A one-dimensional complex A₂BC with contact forces

The real line holds two bosons A of mass 1 and charge −1, one particle B of mass 4 and charge −1 and one particle C of mass 4 and charge 4. H = Σpᵢ²/2mᵢ + Σgᵢⱼδ(xᵢ − xⱼ) over six pairs (ħ = 1), with the charges' products g(AA) = 1, g(AB) = 1, g(AC) = −4 and g(BC) = −4. Is A₂BC stable, and where is the bottom E of its spectrum?

Decimal bounds, including those on the margin of stability, are rounded outwards (lower ones down, upper ones up). Percentages come from the printed bounds.

A pair of reduced mass μ has the cusp exp(−κ|x|), with κ = −μg: κ(AA) = −1 × 1/2 = −1/2, κ(AB) = −1 × 4/5 = −4/5, κ(AC) = 4 × 4/5 = 16/5 and κ(BC) = 4 × 2 = 8. So AC is bound at −½ × 16/5 × 4 = −32/5 and BC is bound at −½ × 8 × 4 = −16.

Hall–Post: the internal kinetic energy is the sum of the pairs' relative ones with weights (mᵢ + mⱼ)/10, and each weight divides that pair's energy. Dropping the AA and AB repulsion leaves E ≥ −2 × (32/5)/(1/2) − 16/(4/5) = −228/5 = −45.6000.

Barta: E is at least the least Hψ/ψ of any positive ψ. The product ψ of the six cusps cancels every δ, and decays in each gap at the rate a = Σκ of the pairs spanning it. With vᵢ = −∂ᵢ ln ψ/mᵢ, the six orderings up to reflection have
ordering | a | v | Hψ/ψ = −Σ½mv² | probability, rounded to sum to 1
AABC | 19/10, 24/5, 72/5 | −19/10, −29/10, −12/5, 18/5 | −361/200 − 841/200 − 288/25 − 648/25 = −869/20 | 0.1157
AACB | 19/10, 24/5, 32/5 | −19/10, −29/10, −2/5, 8/5 | −361/200 − 841/200 − 8/25 − 128/25 = −229/20 | 0.2603
ABAC | 19/10, 99/10, 72/5 | −19/10, −2, −9/2, 18/5 | −361/200 − 8 − 81/8 − 648/25 = −917/20 | 0.0561
ABCA | 19/10, 99/10, 19/10 | −19/10, −2, 2, 19/10 | −361/200 − 8 − 8 − 361/200 = −1961/100 | 0.4251
ACAB | 19/10, 99/10, 32/5 | −19/10, −2, 7/2, 8/5 | −361/200 − 8 − 49/8 − 128/25 = −421/20 | 0.1262
BAAC | 32/5, 99/10, 72/5 | −8/5, −7/2, −9/2, 18/5 | −128/25 − 49/8 − 81/8 − 648/25 = −4729/100 | 0.0166
The least value, in BAAC, proves E ≥ −4729/100 = −47.2900. The probabilities go as 1/Πa, and averaging with their unrounded values gives E ≤ −22.3583.

The v need not be a gradient. Squaring ∂ᵢ + mᵢvᵢ proves E ≥ −max Σ½mv² whenever the separation speeds of two neighbours, before and after their exchange, add up to at least −2g: −2 for AA, −2 for AB, 8 for AC and 8 for BC. The optimum rounds to this, with v reversed and negated in mirror images.
ordering | v | Σ½mv²
AABC | −1.4, −2.4, −1.75, 2.69 | 24.4572
AACB | −2.54, −3.54, −1.02, 2.54 | 24.4756
ABAC | −1.2, −1.26, −3.91, 2.54 | 24.44245
ABCA | −2.26, −2.14, 1.86, 3.41 | 24.44625
ACAB | −3.48, −1.71, 3.77, 1.65 | 24.45485
BAAC | −0.83, −2.77, −3.77, 2.46 | 24.4239
In ABCA, for instance, AB has 0.12 − 2.12 = −2 with BACA, BC has 4 + 4 = 8 with ACBA and CA has 1.55 + 6.45 = 8 with ABAC. Hence E ≥ −24.4756.

For an upper bound, let the rate in a gap depend freely on the two groups that it separates: a = 2.5 for A–ABC, 7.9 for B–A₂C, 12.8 for C–A₂B, 5.3 for A₂–BC and 10.3 for AB–AC.
ordering | probability, rounded to sum to 1 | v | Σ½mv² | contacts Σga
AABC | 0.1478 | −2.5, −2.8, −1.875, 3.2 | 34.56 | 2.5 + 5.3 − 51.2 = −43.4
AACB | 0.2395 | −2.5, −2.8, −0.65, 1.975 | 15.69 | 2.5 − 21.2 − 31.6 = −50.3
ABAC | 0.0760 | −2.5, −1.95, −2.5, 3.2 | 34.34 | 2.5 + 10.3 − 51.2 = −38.4
ABCA | 0.3894 | −2.5, −1.95, 1.95, 2.5 | 21.46 | 2.5 − 41.2 − 10 = −48.7
ACAB | 0.1232 | −2.5, −1.95, 2.4, 1.975 | 21.41 | −10 − 41.2 + 7.9 = −43.3
BAAC | 0.0241 | −1.975, −2.4, −2.5, 3.2 | 34.29 | 7.9 + 10.3 − 51.2 = −33
The unrounded entries give E ≤ −23.1772, and sums of 3, 8 and 24 such functions, with identical particles told apart and then symmetrized, give −23.3237, −23.5545 and −23.6292 (1.5 s).

Against E ≤ −23.6292, relative gaps are 93% for Hall–Post, 100% for Barta and 3.5% for the unrounded v, whose bound is −24.4538 (10 ms). Dropping the AA repulsion lowers that to −25.655. Dropping the AB repulsion lowers that to −28.315. Uncertified, the optimum's multipliers (and the trial state) give probability 0.340 (0.380) to ABCA, 0.199 (0.223) to AACB and 0.188 (0.167) to AABC, the trial state's three likeliest orderings, while ⟨δ⟩ is 1.02 (1.14) for AA, 1.62 (1.84) for AB, 2.78 (2.61) for AC and 7.74 (7.78) for BC.

The same bound on the fragments gives thresholds of at least −20.8097 for A + ABC, −16 for A₂ + BC, at least −11.5028 for B + A₂C, −32/5 for AB + AC and 0 for C + A₂B. So A₂BC is stable, by at least 2.8195, or about 12% of |E|.